Inner projections for Hooke's atom

Two electrons in ℝ³ have H = ½(p₁² + p₂² + r₁² + r₂²) + V in oscillator units, with V = 3/r at distance r. In atomic units that is ω = 1/9. E is the lowest level with relative angular momentum 4 (a singlet) and an unexcited centre of mass.

Bounds are rounded outwards (lower ones down, upper ones up). Gaps come from the printed numbers.

Write the state as f(r) times the free r⁴ exp(−r²/4). On f, H = 7 + K + V, and means ⟨…⟩ have the weight r¹⁰ exp(−r²/2). Here Krᵏ = k rᵏ − k(k + 9) rᵏ⁻², so Kr = −10/r + r and Kr² = −22 + 2r². Its levels are 0, 2, 4, … ⟨Krᵏ⟩ = 0 and ⟨r⟩ = μ = (256/63)√(2/π) ≈ 3.242198 give ⟨r⁻¹⟩ = (1/10)μ, ⟨r²⟩ = 11, ⟨r³⟩ = 12μ, ⟨r⁴⟩ = 143 and ⟨r⁵⟩ = 168μ.

Schwarz's inequality gives V ≥ |g⟩⟨g|/⟨g²/V⟩ for any g. Choosing g = (K − ε)f makes this weaker repulsion solvable: it lifts as many of K's levels above ε as the quadratic form G = ⟨fg⟩ + ⟨g²/V⟩ has negative directions. Try f = 1 + (3/10)r, with Kf = −3/r + (3/10)r and 1/V = r/3:
⟨f²⟩ = ⟨1 + (3/5)r + (9/100)r²⟩ = 1 + (3/5)μ + 99/100 = 199/100 + (3/5)μ
⟨f Kf⟩ = ⟨−3/r − 9/10 + (3/10)r + (9/100)r²⟩ = −(3/10)μ − 9/10 + (3/10)μ + 99/100 = 9/100
⟨rf²⟩ = ⟨r + (3/5)r² + (9/100)r³⟩ = μ + 33/5 + (27/25)μ = 33/5 + (52/25)μ
⟨rf Kf⟩ = ⟨−3 − (9/10)r + (3/10)r² + (9/100)r³⟩ = −3 − (9/10)μ + 33/10 + (27/25)μ = 3/10 + (9/50)μ
⟨r(Kf)²⟩ = ⟨9/r − (9/5)r + (9/100)r³⟩ = (9/10)μ − (9/5)μ + (27/25)μ = (9/50)μ.
So G ≈ 0.28453 − 4.5244ε + 4.4479ε², negative from 0.067 to 0.950. Hence E − 7 ≥ 0.949. This f has the exact cusp, so (K + V)f = 9/10 + (3/10)r, with mean 0.94987 and variance 2.84×10⁻⁵. Temple's bound with the free level 2 is 0.949.

At ε = 0.949, one level must be lifted:
f = 1 + 0.3r − 0.0011r²
g = −3/r − 0.9248 + 0.0153r − 0.0011561r²
⟨fg⟩ ≈ ⟨−3/r − 1.8248 − 0.25884r + 0.00445118r² − 0.00036366r³ + 1.27171×10⁻⁶r⁴⟩ ≈ −3.60167
⟨g²/V⟩ ≈ ⟨3/r + 1.8496 + 0.254485r − 0.00712076r² + 0.000790804r³ − 0.0000117922r⁴ + 4.45522×10⁻⁷r⁵⟩ ≈ 3.59835.
G ≈ −0.00332 < 0, so E − 7 ≥ 0.949. Bazley's projection on 1, 2, 4, 8 and 16 of K's eigenfunctions gives 0.925, 0.9466, 0.94954, 0.949838 and 0.9498580.

Building f from the first n of 1, r, r², …, with Rayleigh–Ritz in the same, encloses E − 7. Gaps are relative to V's shift of this level, about 0.950.
n | lower | upper | gap | time
2 | 0.9498569 | 0.9498597 | 0.00029% | 7 ms
3 | 0.949859035 | 0.949859061 | 2.7×10⁻⁶% | 9 ms
So 7.949859035 ≤ E ≤ 7.949859061.